Both bounds from the moments of r₁₂: masses 5 and 1 with the repulsion e^(−r/4)/(2r)

In the 3D continuum, two particles around a fixed centre have, in scaled units,
H = p₁²/10 + p₂²/2 − 1/r₁ − 1/r₂ + V, with V = e^(−r₁₂/4)/(2r₁₂).
Bound the lowest energy E.

Final and intermediate bounds are rounded outwards (lower ones down, upper ones up), with their terms rounded in the safe direction and Δ down. Gaps come from the printed bounds.

1. The bare state. Without V the ground state is φ = exp(−5r₁ − r₂), at −3, and the next level is 3/8 higher. That alone gives E ≥ −3. Convolving the two clouds gives u = r₁₂ the density −(625u/1728 − 625u²/144)e^(−2u) + (625u/1728 + 125u²/144)e^(−10u), so
⟨u⟩ = 3323/2160, ⟨u²⟩ = 3.12, ⟨u³⟩ = 28321/3600, ⟨u⁴⟩ = 23.736;
⟨ue^(u/4)⟩ ≈ 2.643003, ⟨u²e^(u/4)⟩ ≈ 6.115653, ⟨u³e^(u/4)⟩ ≈ 17.60437, ⟨u⁴e^(u/4)⟩ ≈ 60.65944, ⟨u⁵e^(u/4)⟩ ≈ 243.5008;
⟨e^(−u/4)/u⟩ ≈ 0.7401369, ⟨e^(−u/4)⟩ ≈ 0.6956888, ⟨ue^(−u/4)⟩ ≈ 0.9537423, ⟨u²e^(−u/4)⟩ ≈ 1.722115, ⟨u³e^(−u/4)⟩ ≈ 3.863875.

2. Lower bounds. For any f(u), write ⟨f⟩φ as fφ plus a part orthogonal to φ. A state's overlap with the first is limited by its ⟨V⟩, and with the second by its excitation energy, through Cauchy–Schwarz. So E ≥ −3 + Δ whenever 0 < Δ < 3/8 and ⟨f⟩²/Δ ≥ ⟨f²/V⟩ + Var f/(3/8 − Δ).
f = 1 is Bazley's choice: ⟨1/V⟩ ≤ 5.2861 allows Δ = 0.1891, so E ≥ −2.8109.
f = 1 − 0.19u: f² = 1 − 0.38u + 0.0361u², ⟨f⟩ ≥ 0.70769, ⟨f²/V⟩ ≤ 1.9092 and Var f ≤ 0.02720. As 0.70769²/0.2376 ≥ 1.9092 + 0.02720/(3/8 − 0.2376), E ≥ −2.7624.
f = 1 − 0.28u + 0.023u²: f² = 1 − 0.56u + 0.1244u² − 0.01288u³ + 0.000529u⁴, ⟨f⟩ ≥ 0.64100, ⟨f²/V⟩ ≤ 1.5115 and Var f ≤ 0.02696. As 0.64100²/0.2400 ≥ 1.5115 + 0.02696/(3/8 − 0.2400), E ≥ −2.76.

3. Upper bounds. The trial state g(u)φ lies ⟨0.6g′² + Vg²⟩/⟨g²⟩ above −3.
g = 1: E ≤ −3 + 0.37007 ≤ −2.6299.
g = 1 + 0.7u: g² = 1 + 1.4u + 0.49u² and g′² = 0.49, so E ≤ −3 + (0.294 + 1.0908)/4.6825 ≤ −2.7042.
g = 1 + 0.3u + 0.12u²: g² = 1 + 0.6u + 0.33u² + 0.072u³ + 0.0144u⁴ and g′² = 0.09 + 0.144u + 0.0576u², so E ≤ −3 + (0.2948 + 0.82596)/3.8608 ≤ −2.7097.

Result: −2.76 ≤ E ≤ −2.7097. Relative to the trial energy's rise above step 1, 0.2903, the gaps are 34.9% (constant f), 18.2% (linear f) and 17.3% (quadratic f).

Second case. Two particles around a fixed centre have, in scaled units,
H = p₁²/10 + p₂²/2 − 1/r₁ − 1/r₂ + V, with V = e^(−r₁₂/4)/(3r₁₂).

1. The bare state. As in the last case.

2. Lower bounds. Now E ≥ −3 + Δ whenever 0 < Δ < 3/8 and ⟨f⟩²/Δ ≥ ⟨f²/V⟩ + Var f/(3/8 − Δ).
f = 1 is Bazley's choice: ⟨1/V⟩ ≤ 7.9291 allows Δ = 0.1261, so E ≥ −2.8739.
f = 1 − 0.22u: f² = 1 − 0.44u + 0.0484u², ⟨f⟩ ≥ 0.66154, ⟨f²/V⟩ ≤ 2.4126 and Var f ≤ 0.03646. As 0.66154²/0.1689 ≥ 2.4126 + 0.03646/(3/8 − 0.1689), E ≥ −2.8311.
f = 1 − 0.37u + 0.037u²: f² = 1 − 0.74u + 0.2109u² − 0.02738u³ + 0.001369u⁴, ⟨f⟩ ≥ 0.54622, ⟨f²/V⟩ ≤ 1.5081 and Var f ≤ 0.03832. As 0.54622²/0.1754 ≥ 1.5081 + 0.03832/(3/8 − 0.1754), E ≥ −2.8246.

3. Upper bounds. The trial state g(u)φ lies ⟨0.6g′² + Vg²⟩/⟨g²⟩ above −3.
g = 1: E ≤ −3 + 0.24672 ≤ −2.7532.
g = 1 + 0.4u: g² = 1 + 0.8u + 0.16u² and g′² = 0.16, so E ≤ −3 + (0.096 + 0.48310)/2.7299 ≤ −2.7878.
g = 1 + 0.2u + 0.05u²: g² = 1 + 0.4u + 0.14u² + 0.02u³ + 0.0025u⁴ and g′² = 0.04 + 0.04u + 0.01u², so E ≤ −3 + (0.07965 + 0.39868)/2.2688 ≤ −2.7891.

Result: −2.8246 ≤ E ≤ −2.7891. Relative to the trial energy's rise above step 1, 0.2109, the gaps are 40.2% (constant f), 19.9% (linear f) and 16.8% (quadratic f).

Third case. Two particles around a fixed centre have, in scaled units,
H = p₁²/10 + p₂²/2 − 1/r₁ − 1/r₂ + V, with V = e^(−r₁₂/4)/(4r₁₂).

1. The bare state. As in the last case.

2. Lower bounds. Now E ≥ −3 + Δ whenever 0 < Δ < 3/8 and ⟨f⟩²/Δ ≥ ⟨f²/V⟩ + Var f/(3/8 − Δ).
f = 1 is Bazley's choice: ⟨1/V⟩ ≤ 10.573 allows Δ = 0.0945, so E ≥ −2.9055.
f = 1 − 0.23u: f² = 1 − 0.46u + 0.0529u², ⟨f⟩ ≥ 0.64616, ⟨f²/V⟩ ≤ 3.0443 and Var f ≤ 0.03985. As 0.64616²/0.1301 ≥ 3.0443 + 0.03985/(3/8 − 0.1301), E ≥ −2.8699.
f = 1 − 0.4u + 0.042u²: f² = 1 − 0.8u + 0.244u² − 0.0336u³ + 0.001764u⁴, ⟨f⟩ ≥ 0.51566, ⟨f²/V⟩ ≤ 1.7494 and Var f ≤ 0.04217. As 0.51566²/0.1379 ≥ 1.7494 + 0.04217/(3/8 − 0.1379), E ≥ −2.8621.

3. Upper bounds. The trial state g(u)φ lies ⟨0.6g′² + Vg²⟩/⟨g²⟩ above −3.
g = 1: E ≤ −3 + 0.18504 ≤ −2.8149.
g = 1 + 0.25u: g² = 1 + 0.5u + 0.0625u² and g′² = 0.0625, so E ≤ −3 + (0.0375 + 0.28690)/1.9642 ≤ −2.8348.
g = 1 + 0.2u + 0.02u²: g² = 1 + 0.4u + 0.08u² + 0.008u³ + 0.0004u⁴ and g′² = 0.04 + 0.016u + 0.0016u², so E ≤ −3 + (0.04177 + 0.27751)/1.9374 ≤ −2.8352.

Result: −2.8621 ≤ E ≤ −2.8352. Relative to the trial energy's rise above step 1, 0.1648, the gaps are 42.7% (constant f), 21.1% (linear f) and 16.3% (quadratic f).